Rydberg blockade on a 21-site patch of the kagome lattice, at detuning Δ = 6

21 atoms sit on a triangular grid of spacing 1 (dots are empty):
 .   .   .   1   .   .
   .   2   .   3   .
 4   5   6   7   8   9
  10   .  11   .  12
13  14  15  16  17  18
   .  19   .  20   .
 .   .  21   .   .   .
A radius of 1.3 blockades 32 pairs. No such pair may be doubly excited. In units of half the Rabi frequency, H = −Σ σˣᵢ − Δk on the allowed configurations, where k counts excited atoms and Δ = 6. Bound the lowest energy E₀.

Bounds, including those on Hψ/ψ, ⟨k⟩ and the cliques' levels, are rounded outwards (lower ones down, upper ones up). Widths come from the printed bounds.

Keeping the blockade only inside the cliques {1,3}, {2}, {4,5,10}, {6,7,11}, {8,9,12}, {13}, {14,15,19}, {16,17,20}, {18}, {21} enlarges the space, which can only lower the energy. Each clique is then a superatom whose drive grows as √size, with lowest level −(6 + √(36 + 4×3))/2 > −6.465, −(6 + √(36 + 4×2))/2 > −6.317 and −(6 + √(36 + 4×1))/2 > −6.163, so E₀ ≥ −5×6.465 − 6.317 − 4×6.163 = −63.294.

Off-diagonal elements are ≤ 0, so E₀ ≥ min Hψ/ψ for any ψ > 0 (Barta). The N(k) configurations with k excitations leave at most F(k) atoms free to be excited. Take ψ = 2.9ᵏ. Then Hψ/ψ (last column) is lowest for an excited set that leaves the most free:
k | N | such a set | its free atoms | F | −k/2.9 − 6k − 2.9F ≥
0 | 1 | {} | {1…21} | 21 | −60.9
1 | 21 | {1} | {2,4…21} | 19 | −61.45
2 | 178 | {1,21} | {2,4…18,20} | 17 | −61.99
3 | 790 | {1,2,4} | {7,8,9,11…21} | 14 | −59.64
4 | 1999 | {1,2,4,13} | {7,8,9,11,12,15…21} | 12 | −60.18
5 | 2959 | {1,2,4,13,21} | {7,8,9,11,12,15,16,17,18,20} | 10 | −60.73
6 | 2542 | {1,2,4,7,9,13} | {15…21} | 7 | −58.37
7 | 1219 | {1,2,4,7,9,13,18} | {15,16,19,20,21} | 5 | −58.92
8 | 302 | {1,2,4,7,9,13,15,21} | {17,18,20} | 3 | −59.46
9 | 33 | {1,2,4,7,9,13,15,18,20} | {21} | 1 | −60.01
10 | 1 | {1,2,4,7,9,13,15,18,20,21} | {} | 0 | −63.45
So this ψ gives E₀ ≥ −63.45. From above, ψ = 19ᵏ weights the rows by N×361ᵏ, mostly k = 9 (8.4%) and k = 10 (91.4%). The unrounded weights give ⟨k⟩ ≥ 9.912, so E₀ ≤ −(6 + 2/19)⟨k⟩ ≤ −60.51.

Now let ψ be any function of k. Barta gives E₀ ≥ −61.83 if every ratio r(k) = ψ(k+1)/ψ(k) has F(k)r(k) ≤ 61.83 − 6k − k/r(k−1). Rounding each down:
  r(0) = 61.83/21 → 2.944
  r(1) = (61.83 − 6 − 1/2.944)/19 → 2.92
  r(2) = (61.83 − 12 − 2/2.92)/17 → 2.89
  r(3) = (61.83 − 18 − 3/2.89)/14 → 3.056
  r(4) = (61.83 − 24 − 4/3.056)/12 → 3.043
  r(5) = (61.83 − 30 − 5/3.043)/10 → 3.018
  r(6) = (61.83 − 36 − 6/3.018)/7 → 3.405
  r(7) = (61.83 − 42 − 7/3.405)/5 → 3.554
  r(8) = (61.83 − 48 − 8/3.554)/3 → 3.859
  r(9) = (61.83 − 54 − 9/3.859)/1 → 5.497
and finally 61.83 − 60 − 10/5.497 ≈ 0.011 ≥ 0. This is a tridiagonal eigenproblem with squared off-diagonals (k+1)F(k) = 21, 38, 51, 56, 60, 60, 49, 40, 27, 10. Rayleigh's upper bound replaces F(k) by its mean (k+1)N(k+1)/N(k), giving 21, 2²×178/21 ≈ 33.9, 3²×790/178 ≈ 39.9, 4²×1999/790 ≈ 40.5, 5²×2959/1999 ≈ 37.0, 6²×2542/2959 ≈ 30.9, 7²×1219/2542 ≈ 23.5, 8²×302/1219 ≈ 15.9, 9²×33/302 ≈ 8.85, 10²×1/33 ≈ 3.03.

Or each excited atom brings its own factor:
atoms | neighbours | factor | true occupation ≈
1, 21 | 1: {3} | 5.81 | 0.97
2, 20 | 2: {5,6} | 5.89 | 0.97
4, 18 | 4: {5,10} | 5.89 | 0.97
9, 13 | 9: {8,12} | 5.81 | 0.97
3, 19 | 3: {1,7,8} | 0.41 | <0.0001
5, 17 | 5: {2,4,6,10} | 0.16 | <0.0001
6, 16 | 6: {2,5,7,11} | 0.24 | <0.0001
7, 15 | 7: {3,6,8,11} | 5.8 | 0.97
8, 14 | 8: {3,7,9,12} | 0.41 | <0.0001
10, 12 | 10: {4,5,13,14} | 0.16 | <0.0001
11 | 11: {6,7,15,16} | 0.54 | <0.0001
Of the 10,045 configurations, none is worse than the first of these three:
  {3,4,6,9,13,16,18,19} excited, none free: −48 − 2/0.41 − 2/5.89 − 2/0.24 − 2/5.81 ≥ −61.896
  {1,4,6,8,13,16,18,19} excited, none free: −48 − 2/5.81 − 2/5.89 − 2/0.24 − 2/0.41 ≥ −61.896
  {1,4,6,8,14,16,18,21} excited, none free: −48 − 2/5.81 − 2/5.89 − 2/0.24 − 2/0.41 ≥ −61.896
So E₀ ≥ −61.896, against −63.45 with one factor.

Barta's and Rayleigh's bounds, each optimized separately, with parameters counted after symmetry and widths relative to the 1.623941 that driving provably gains below −60:
  ψ(k), from the two tridiagonal eigenvalues (10 parameters): [−61.8220, −60.5257], 80%
  a factor per excited atom (11 parameters, 0.2 s): [−61.7125, −61.6239], 5.5%
  × a function of k (20 parameters, 0.3 s): [−61.6361, −61.6239], 0.75%
  × a factor per free atom (27 parameters, 2 s): [−61.62407, −61.62394], 0.0080%
  × pair factors at distance 2 in the blockade graph (45 parameters, 4 s): [−61.624035, −61.623941], 0.0058%
  eigenvector (all 10,045 configurations): [−61.623942, −61.623941]

Eigenvectors also give E₀ ≥ −59.191 at Δ = 5.75 and −64.062 at 6.25. By concavity in Δ, the ground state's ⟨k⟩ lies between 4(61.623941 − 59.191) = 9.731764 and 4(64.062 − 61.623941) = 9.752236. So a measurement finds the one maximum independent set with probability ≥ ⟨k⟩ − 9 ≥ 0.731764 (numerically 0.77).